Choosing moments to bound the energy of a seven-site cluster with nine bonds in the attractive Hubbard model

The seven sites have one orbital each, and the nine bonds are 1–2–3–4–5–6, 1–6, 1–7, 2–7 and 4–6. The Hamiltonian is H = −t Σ hᵢⱼ + Σ εᵢnᵢ + U Σ nᵢ↑nᵢ↓, where hᵢⱼ = Σσ (c†ᵢσ cⱼσ + h.c.) hops along a bond. Here t = 1 and U = −4, so energies are in units of t. The site energy εᵢ is 3 on site 3, and 0 elsewhere.

E₀ is the lowest energy of this finite lattice model with five electrons. Which of 10 families of constraints raise a lower bound on it most cheaply?

Bounds are rounded outwards (lower ones down, upper ones up), and in the table of candidates, shares between 1.5% and 2% are rounded down. Unless stated otherwise, gaps and percentages come from the printed numbers.

The one-electron levels are −2.513, −1.732, 0.147, 0.745, 1, 1.732 and 3.620, so five free electrons leave an open shell, with one in the orbital at 0.147, at a total of −8.34. With the interaction, the best determinant found gives E₀ ≤ −12.5354, and a Lanczos vector of spin 1/2 over 735 determinants gives E₀ ≤ −13.3893. Their difference, 0.8539, serves as the correlation energy.

A ground state chosen with total Sᶻ = ½ makes the matrix ⟨A†B⟩ positive semidefinite for A, B in any list of operators, and has ⟨A†(Σnᵢ − 5)⟩ = ⟨A†(Sᶻ − ½)⟩ = 0, so the least ⟨H⟩ under these conditions is a lower bound. The first list has 1, cᵢσ, nᵢ, nᵢ↑nᵢ↓, cᵢ↑cᵢ↓, the spins Sᵢ and their adjoints. Averaging over the symmetry (1↔6, 2↔4, 5↔7) leaves 159 unknown moments, and the bound is −16.3428, which up to rounding is the free value plus U for two pairs. No state has the optimal moments found. They make site 5 empty, single and double with probabilities p₀ = 0.679, p₁ = 0.007 and p₂ = 0.314, for which Cauchy–Schwarz limits √(⟨h₄₅⟩² + ⟨h₅₆⟩²) to √(8p₁)(√p₀ + √p₂) = 0.33, yet they have √(1.386² + 1.153²) = 1.80.

At site 1 the equations of motion are
  [c₁↑, H] = −c₂↑ − c₆↑ − c₇↑ − 4n₁↓c₁↑,
  [n₁↓c₁↑, H] = −4n₁↓c₁↑ − (n₁↓c₂↑ − S⁻₁c₂↓ + c†₂↓c₁↑c₁↓) − (n₁↓c₆↑ − S⁻₁c₆↓ + c†₆↓c₁↑c₁↓) − (n₁↓c₇↑ − S⁻₁c₇↓ + c†₇↓c₁↑c₁↓).
They suggest some of these 10 candidates, each taken together with adjoints, spin-rotated images and i ↔ j:
- Hubbard operators: nᵢ↓cᵢ↑ on the 7 sites
- bond hops: c†ᵢσ cⱼσ′ on the 9 bonds
- bond pairs: cᵢσ cⱼσ′ on the 9 bonds
- charge-dressed electrons: nᵢcⱼ↑ on the 9 bonds
- pair-dressed holes: c†ⱼ↓cᵢ↑cᵢ↓ on the 9 bonds
- electron triples: cᵢ↑cᵢ↓cⱼ↑ on the 9 bonds
- spin-dressed Hubbard operators: Sᶻᵢ(nⱼ↓ − ½)cⱼ↑ + S⁻ᵢ(nⱼ↑ − ½)cⱼ↓ on the 9 bonds
- distant spin dressings: Sᶻᵢcₖ↑ + S⁻ᵢcₖ↓ on the 9 pairs i, k two bonds apart
- distant charge dressings: nᵢcₖ↑ on the 9 pairs i, k two bonds apart
- two-site density matrices: ρ ⪰ 0 on the 9 bonds

Each round tries every candidate left. The table gives the share of the remaining gap that it closes, and in brackets the moments that it adds. Of those that close at least 2% and a third of the round's largest share, the best per added moment is kept. A row ends when its family is kept. We stop after six rounds. Figures for sets whose bounds aren't printed use unrounded values.

candidate | round 1 | round 2 | round 3 | round 4 | round 5 | round 6
Hubbard operators | 79% (66) | 66% (38)
bond hops | 82% (380) | 64% (362) | 29% (362) | 26% (325) | 21% (325) | 12% (307)
bond pairs | 0% (179) | 17% (161) | 7% (161) | 24% (121) | 7% (121) | 1% (121)
charge-dressed electrons | 0% (254) | 16% (226) | 37% (304) | 54% (467) | 45% (449)
pair-dressed holes | 0% (231) | 24% (213) | 41% (303)
electron triples | 0% (212) | 1.5% (192) | 0.1% (192) | 25% (108)
spin-dressed Hubbard operators | 8% (301) | 22% (273) | 13% (328) | 14% (556) | 9% (556) | 11% (781)
distant spin dressings | 0.1% (273) | 1% (273) | 7% (329) | 7% (547) | 5% (547) | 7% (747)
distant charge dressings | 0% (254) | 3% (254) | 10% (304) | 15% (507) | 10% (507) | 20% (484)
two-site density matrices | 60% (28)

round | added | moments | largest block | seconds for the kept set | E₀ ≥ | gap/correlation energy
1 | two-site density matrices | 187 | 11 | 0.07 | −14.5847 | 140%
2 | Hubbard operators | 225 | 11 | 0.09 | −13.7900 | 47%
3 | pair-dressed holes | 528 | 17 | 0.2 | −13.6256 | 28%
4 | electron triples | 636 | 17 | 0.3 | −13.5672 | 21%
5 | charge-dressed electrons | 1085 | 26 | 0.9 | −13.4880 | 12%
6 | distant charge dressings | 1569 | 33 | 2.3 | −13.4680 | 9.2%

The pair-dressed holes work together with the two-site density matrices: they raise the bound by under 0.001 in round 1, but by 0.292 in round 2. Once the Hubbard operators are in, the gain from bond hops falls from 0.765 to 0.115. Leaving one family out of the final set multiplies its gap by 1.13 (two-site density matrices), 6.1 (Hubbard operators), 2.6 (pair-dressed holes), 1.08 (electron triples), 2.0 (charge-dressed electrons) and 1.25 (distant charge dressings).

Here are some uncertified moments of the optima found, beside the symmetry-averaged trial state's.

moment | round 1 | round 2 | round 6 | trial state
⟨n₁⟩ | 0.931 | 0.917 | 0.931 | 0.940
⟨n₂⟩ | 0.934 | 0.938 | 0.964 | 0.975
⟨n₃⟩ | 0.130 | 0.081 | 0.072 | 0.068
⟨n₅⟩ | 0.570 | 0.604 | 0.569 | 0.551
⟨n₁↑n₁↓⟩ | 0.344 | 0.293 | 0.286 | 0.281
⟨n₂↑n₂↓⟩ | 0.331 | 0.329 | 0.330 | 0.328
⟨n₃↑n₃↓⟩ | 0.028 | 0.004 | 0.002 | 0.001
⟨n₅↑n₅↓⟩ | 0.175 | 0.184 | 0.163 | 0.151
⟨h₁₂⟩ | 0.827 | 0.831 | 0.832 | 0.844
⟨h₁₆⟩ | 1.214 | 0.965 | 0.965 | 0.952
⟨h₁₇⟩ | 1.011 | 0.965 | 0.919 | 0.907
⟨h₂₃⟩ | 0.534 | 0.400 | 0.365 | 0.351
⟨h₂₇⟩ | 1.051 | 1.108 | 1.125 | 1.175

The mean occupations per one-electron orbital, each rounded on its own, are:

level | round 1 | round 2 | round 6 | trial state
−2.513 | 1.938 | 1.922 | 1.877 | 1.875
−1.732 | 1.820 | 1.766 | 1.795 | 1.820
0.147 | 1.008 | 0.934 | 0.951 | 0.969
0.745 | 0.216 | 0.197 | 0.143 | 0.105
1.000 | 0.002 | 0.094 | 0.132 | 0.133
1.732 | 0.008 | 0.071 | 0.081 | 0.078
3.620 | 0.008 | 0.016 | 0.020 | 0.020

With the multipliers checked in interval arithmetic, the families kept give −13.4680 ≤ E₀ ≤ −13.3893. For other values of U, here is the bracket with the first list and Hubbard operators, and the share of it that one more family closes.

U | −8 | −2 | 1 | 2 | 4 | 8 | 16
E₀ ≤ | −20.110 | −10.582 | −7.465 | −6.749 | −5.726 | −4.675 | −3.920
E₀ ≥ | −21.188 | −10.813 | −7.525 | −6.941 | −6.190 | −5.412 | −4.808
bond hops | 26% | 44% | 43% | 42% | 36% | 28% | 22%
bond pairs | 0% | 0% | 0% | 0% | 2% | 2% | 1%
charge-dressed electrons | 41% | 53% | 58% | 50% | 37% | 32% | 35%
pair-dressed holes | 48% | 62% | 56% | 47% | 31% | 19% | 12%
electron triples | 0% | 0% | 0% | 0% | 0% | 0% | 0%
spin-dressed Hubbard operators | 13% | 18% | 28% | 30% | 36% | 45% | 53%
distant spin dressings | 7% | 19% | 30% | 31% | 33% | 36% | 35%
distant charge dressings | 10% | 17% | 14% | 13% | 11% | 10% | 9%
two-site density matrices | 46% | 28% | 13% | 18% | 24% | 28% | 32%